A Schur complement for the quantum dimer model on a graph of ten sites and 17 bonds

The bonds ⟨ij⟩ are 1–2, 1–3, 2–3, 2–4, 3–4, 3–5, 3–6, 4–6, 4–7, 5–6, 5–8, 6–7, 6–8, 6–9, 7–9, 7–10, 8–9. The states are the coverings of all sites by disjoint bonds. Each way of re-pairing two dimers has amplitude −t, and adds v to the energy of the covering that allows it. Enclose the lowest eigenvalue E₀ for
  (a) t = 1; v = −4
  (b) t = 1; v = 5
  (c) t = 1; v = −3
  (d) t = 1; v = 2

Bounds, including intermediate ones, are rounded outwards (lower ones down, upper ones up). Percentages come from the rounded numbers as printed.

(a) No off-diagonal element is positive, so by Perron–Frobenius some ground state is nonnegative and has every symmetry. The amplitudes are ψ₁ on [1–2 3–4 5–6 7–10 8–9], ψ₂ on [1–2 3–4 5–8 6–9 7–10], ψ₃ on [1–2 3–5 4–6 7–10 8–9], ψ₄ on [1–3 2–4 5–6 7–10 8–9], ψ₅ on [1–3 2–4 5–8 6–9 7–10]. On the amplitudes, H acts as
  (Hψ)₁ = −12ψ₁ − ψ₂ − ψ₃ − ψ₄
  (Hψ)₂ = −ψ₁ − 8ψ₂ − ψ₅
  (Hψ)₃ = −ψ₁ − 4ψ₃
  (Hψ)₄ = −ψ₁ − 8ψ₄ − ψ₅
  (Hψ)₅ = −ψ₂ − ψ₄ − 8ψ₅

Single out ψ₁, which has the lowest diagonal entry. Call its index a, and write Hₐₖ for the coefficient of ψₖ in (Hψ)ₐ. The block Q of the other amplitudes has no positive off-diagonal element. So for any positive vector u, it exceeds the diagonal matrix of the ratios dₖ = (Qu)ₖ/uₖ by a sum of squares. Eliminating those amplitudes then proves H ≥ E, if E is below every dₖ and Σₖ HₐₖHₖₐ/(dₖ − E) ≤ Hₐₐ − E. With u = (1, …, 1) the ratios are −9, −4, −9, −10, and E = −12.67 passes:
  1/(−9 + 12.67) + 1/(−4 + 12.67) + 1/(−9 + 12.67) ≤ 0.6603 ≤ −12 + 12.67 = 0.67.

With u = (2, 1, 2, 1) the ratios are −17/2, −4, −17/2, −12, and E = −12.61 passes:
  1/(−17/2 + 12.61) + 1/(−4 + 12.61) + 1/(−17/2 + 12.61) ≤ 0.6028 ≤ −12 + 12.61 = 0.61.

For an upper bound, ψ = (17, 4, 2, 4, 2) has Hψ = (−214, −51, −25, −51, −24) and ⟨H⟩ = (−3638 − 204 − 50 − 204 − 48)/(289 + 16 + 4 + 16 + 4) = −592/47 ≤ −12.5957. Second-order perturbation theory, Hₐₐ − Σₖ HₐₖHₖₐ/(Hₖₖ − Hₐₐ), gives −12 − 1/4 − 1/8 − 1/4 = −12.625, provably too low.

Hence −12.61 ≤ E₀ ≤ −12.5957, a gap of 2.4% of the trial energy's depth below the best unsymmetrized configuration (at −12). Numerically (uncertified) E₀ ≈ −12.5969, so the lower bound has 92% of the slack.

(b) Now
  (Hψ)₁ = 15ψ₁ − ψ₂ − ψ₃ − ψ₄
  (Hψ)₂ = −ψ₁ + 10ψ₂ − ψ₅
  (Hψ)₃ = −ψ₁ + 5ψ₃
  (Hψ)₄ = −ψ₁ + 10ψ₄ − ψ₅
  (Hψ)₅ = −ψ₂ − ψ₄ + 10ψ₅

Single out ψ₃. With u = (1, …, 1) the ratios are 13, 8, 8, 8, and E = 4.87 passes:
  1/(13 − 4.87) ≤ 0.1231 ≤ 5 − 4.87 = 0.13.

With u = (4, 1, 1, 1) the ratios are 29/2, 5, 5, 8, and E = 4.89 passes:
  1/(29/2 − 4.89) ≤ 0.1041 ≤ 5 − 4.89 = 0.11.

For an upper bound, ψ = (3, 1, 29, 1, 0) has Hψ = (14, 7, 142, 7, −2) and ⟨H⟩ = (42 + 7 + 4118 + 7)/(9 + 1 + 841 + 1) = 2087/426 ≤ 4.8991. Second-order perturbation theory gives 5 − 1/10 = 4.9, provably too high.

Hence 4.89 ≤ E₀ ≤ 4.8991, a gap of 9.0% of the trial energy's depth below the best unsymmetrized configuration (at 5). Numerically E₀ ≈ 4.89668, so the lower bound has 73% of the slack.

(c) Now
  (Hψ)₁ = −9ψ₁ − ψ₂ − ψ₃ − ψ₄
  (Hψ)₂ = −ψ₁ − 6ψ₂ − ψ₅
  (Hψ)₃ = −ψ₁ − 3ψ₃
  (Hψ)₄ = −ψ₁ − 6ψ₄ − ψ₅
  (Hψ)₅ = −ψ₂ − ψ₄ − 6ψ₅

Single out ψ₁. With u = (1, …, 1) the ratios are −7, −3, −7, −8, and E = −9.85 passes:
  1/(−7 + 9.85) + 1/(−3 + 9.85) + 1/(−7 + 9.85) ≤ 0.8478 ≤ −9 + 9.85 = 0.85.

With u = (4, 2, 4, 3) the ratios are −27/4, −3, −27/4, −26/3, and E = −9.81 passes:
  1/(−27/4 + 9.81) + 1/(−3 + 9.81) + 1/(−27/4 + 9.81) ≤ 0.8005 ≤ −9 + 9.81 = 0.81.

For an upper bound, ψ = (13, 4, 2, 4, 2) has Hψ = (−127, −39, −19, −39, −20) and ⟨H⟩ = (−1651 − 156 − 38 − 156 − 40)/(169 + 16 + 4 + 16 + 4) = −2041/209 ≤ −9.7655. Second-order perturbation theory gives −9 − 1/3 − 1/6 − 1/3 ≈ −9.833, provably too low.

Hence −9.81 ≤ E₀ ≤ −9.7655, a gap of 5.8% of the trial energy's depth below the best unsymmetrized configuration (at −9). Numerically E₀ ≈ −9.7660, so the lower bound has 99% of the slack.

(d) Now
  (Hψ)₁ = 6ψ₁ − ψ₂ − ψ₃ − ψ₄
  (Hψ)₂ = −ψ₁ + 4ψ₂ − ψ₅
  (Hψ)₃ = −ψ₁ + 2ψ₃
  (Hψ)₄ = −ψ₁ + 4ψ₄ − ψ₅
  (Hψ)₅ = −ψ₂ − ψ₄ + 4ψ₅

Single out ψ₃. With u = (1, …, 1) the ratios are 4, 2, 2, 2, and E = 1.58 passes:
  1/(4 − 1.58) ≤ 0.4133 ≤ 2 − 1.58 = 0.42.

With u = (4, 3, 3, 3) the ratios are 9/2, 5/3, 5/3, 2, and E = 1.64 passes:
  1/(9/2 − 1.64) ≤ 0.3497 ≤ 2 − 1.64 = 0.36.

For an upper bound, ψ = (9, 6, 26, 6, 5) has Hψ = (16, 10, 43, 10, 8) and ⟨H⟩ = (144 + 60 + 1118 + 60 + 40)/(81 + 36 + 676 + 36 + 25) = 711/427 ≤ 1.6652. Second-order perturbation theory gives 2 − 1/4 = 1.75, provably too high.

Hence 1.64 ≤ E₀ ≤ 1.6652, a gap of 7.5% of the trial energy's depth below the best unsymmetrized configuration (at 2). Numerically E₀ ≈ 1.6647, so the lower bound has 98% of the slack.